Density-matrix conditions for tetrathiafulvalene in the Pariser–Parr–Pople model

The molecule is C₆H₄S₄, with the SMILES C1=CSC(=C2SC=CS2)S1. Its 10 heavy atoms, numbered in that order, have one π orbital each, and the 11 bonds are 1–2–…–9, 1–10, 4–10 and 5–9. The Hamiltonian is H = −t Σ hᵢⱼ + Σ εᵢnᵢ + U Σ nᵢ↑nᵢ↓ + Σ Vᵢⱼ(nᵢ − zᵢ)(nⱼ − zⱼ), where hᵢⱼ = Σσ (c†ᵢσ cⱼσ + h.c.) hops along a bond. Here t = 2.4 eV and U = 8 eV. The site energy εᵢ is −6 eV on sulfurs 3, 6, 9 and 10, and 0 elsewhere. The core charge zᵢ is 2 on atoms 3, 6, 9 and 10, and 1 elsewhere. The geometry is idealized as flat, with bonds of 1.4 Å, regular rings and radial bonds from the rings; 3–4–5–6 is trans. The last sum has each pair of atoms once. At r Å apart, Vᵢⱼ is the screened form U/(2√(1 + 0.6117r²)) rounded to 0.01 eV, which at the shortest distances gives 2.70 eV at 1.40 Å, 1.97 eV at 2.265 Å and 1.82 eV at 2.495 Å.

We bound E₀, the lowest energy of this finite lattice model with 14 π electrons and any spin, by minimizing ⟨H⟩ under conditions that every two-electron density matrix obeys. The dual solutions are verified in interval arithmetic.

Bounds are rounded outwards (lower ones down, upper ones up). Gaps, gains and their percentages come from the printed numbers.

The Hückel levels are −8.730, −8.106, −6.637 (twice), −2.400, −1.607, 0.330, 3.037 (twice) and 3.713 eV, so 14 free electrons close a shell below a gap of 2.707 eV. The best determinant found, which breaks spin symmetry with |n↑ − n↓| up to 0.13, gives E₀ ≤ −31.2551 eV and a Lanczos vector of spin 0 over 14,400 determinants gives E₀ ≤ −32.7134 eV, a correlation energy of 1.4583 eV.

Averaged over spin rotations and the four permutations of the atoms that preserve H, the one- and two-electron density matrices have 719 distinct entries, which fix ⟨H⟩ and are tied by ⟨Σnᵢ⟩ = 14 and ⟨c†c(Σnᵢ − 14)⟩ = 0. Condition D asks for ⟨A†A⟩ ≥ 0 for every combination A of products cc, which gives blocks of 55 singlet and 45 triplet pairs. Alone, it lets all 91 electron pairs take the ground state of two electrons with the one-body terms divided by 13, after the products of charges are expanded. That energy is at least −3.3076 eV for a singlet and −3.3073 eV for a triplet, so E₀ ≥ 153.94 + 91×(−3.3076) = −147.0516 eV. This puts 7.24 electrons in one orbital.

Q does the same for c†c†, and G for c†c less a constant, with 100 charge and 100 spin operators. T1 and T2 ask for ⟨A†A + AA†⟩ ≥ 0 with A made of ccc or of c†cc, in which three-electron terms cancel; T2 has 1000 spin-½ and 450 spin-3/2 operators. Symmetry splits the blocks further.

conditions | largest block | seconds | E₀ ≥ | gap/correlation energy
DQ | 18 | 0.8 | −33.689 | 67%
DG | 26 | 3.1 | −33.656 | 65%
DQG | 26 | 3.6 | −32.7764 | 4.3%
DQG + T1 | 83 | 17 | −32.7530 | 2.7%
DQG + T2 terms within a bond | 26 | 4.0 | −32.7764 | 4.3%
DQG + T2 terms on any two atoms | 72 | 5.8 | −32.7650 | 3.5%
DQG + T1 + T2 | 252 | 130 | −32.7190 | 0.38%

The optima found violate the missing conditions by these lowest eigenvalues, for A with a unit vector of coefficients over distinct products of spin orbitals.

optimum | Q (singlet, triplet) | G (charge, spin) | T1 (spin ½, 3/2) | T2 (spin ½, 3/2)
D | −5.7, −5.7 | −40, −43 | −5.8, −5.8 | −43, −43
DQ | imposed | −0.33, −0.12 | −0.12, −0.044 | −0.35, −0.17
DG | −0.13, −0.026 | imposed | −0.080, −0.020 | −0.14, −0.060
DQG | imposed | imposed | −0.0072, −0.0036 | −0.013, −0.0053
DQG + T1 | imposed | imposed | imposed | −0.0055, −0.0023

A most violated T2 operator at the DQG optimum has 0.2%, 64.7% and 35.1% of its weight on one, two and three atoms. Of the 0.0574 eV that T1 and T2 gain together, T1 alone brings 41% and T2 within bonds 0%. Taking one block out of DQG lowers its unrounded bound (in eV) by 0.476 for G's charge block, 0.403 for Q's singlets, 0.140 for G's spin block, 0.033 for Q's triplets and 0.027 for D's singlets, and by under 0.001 for D's triplets. Some of the uncertified optimal moments compare with the symmetry-averaged trial state's as follows.

moment | DQ | DQG | all five | trial state
⟨n₁⟩ | 1.160 | 1.152 | 1.148 | 1.147
⟨n₃⟩ | 1.707 | 1.718 | 1.722 | 1.723
⟨n₄⟩ | 1.266 | 1.262 | 1.259 | 1.259
⟨n₁↑n₁↓⟩ | 0.234 | 0.251 | 0.251 | 0.250
⟨n₃↑n₃↓⟩ | 0.710 | 0.725 | 0.731 | 0.732
⟨n₄↑n₄↓⟩ | 0.307 | 0.332 | 0.333 | 0.333
⟨h₁₂⟩ | 1.497 | 1.491 | 1.506 | 1.508
⟨h₁,₁₀⟩ | 0.802 | 0.790 | 0.786 | 0.785
⟨h₃₄⟩ | 0.592 | 0.597 | 0.593 | 0.592
⟨h₄₅⟩ | 1.361 | 1.322 | 1.337 | 1.339
⟨S₁·S₂⟩ | −0.441 | −0.366 | −0.371 | −0.372
⟨S₁·S₁₀⟩ | −0.078 | −0.057 | −0.054 | −0.054
⟨S₃·S₄⟩ | −0.029 | −0.024 | −0.022 | −0.022
⟨S₄·S₅⟩ | −0.407 | −0.285 | −0.291 | −0.291
natural occupation 6 | 1.919 | 1.919 | 1.920 | 1.920
natural occupation 7 | 1.894 | 1.856 | 1.871 | 1.873
natural occupation 8 | 0.101 | 0.105 | 0.099 | 0.099
natural occupation 9 | 0.097 | 0.103 | 0.095 | 0.093

As the electron number N varies, the first three rungs give these lower bounds.

N | best determinant | trial spin | E₀ ≤ | DQ | DG | DQG | last gap/correlation energy
12 | −39.963 | 0 | −41.461 | −43.316 | −42.168 | −41.653 | 13%
13 | −36.918 | 1/2 | −38.183 | −39.680 | −39.444 | −38.453 | 21%
14 | −31.2551 | 0 | −32.7134 | −33.689 | −33.656 | −32.7764 | 4.3%
15 | −22.361 | 1/2 | −23.259 | −24.655 | −25.117 | −23.504 | 27%
16 | −12.207 | 0 | −12.613 | −13.893 | −13.966 | −12.636 | 5.7%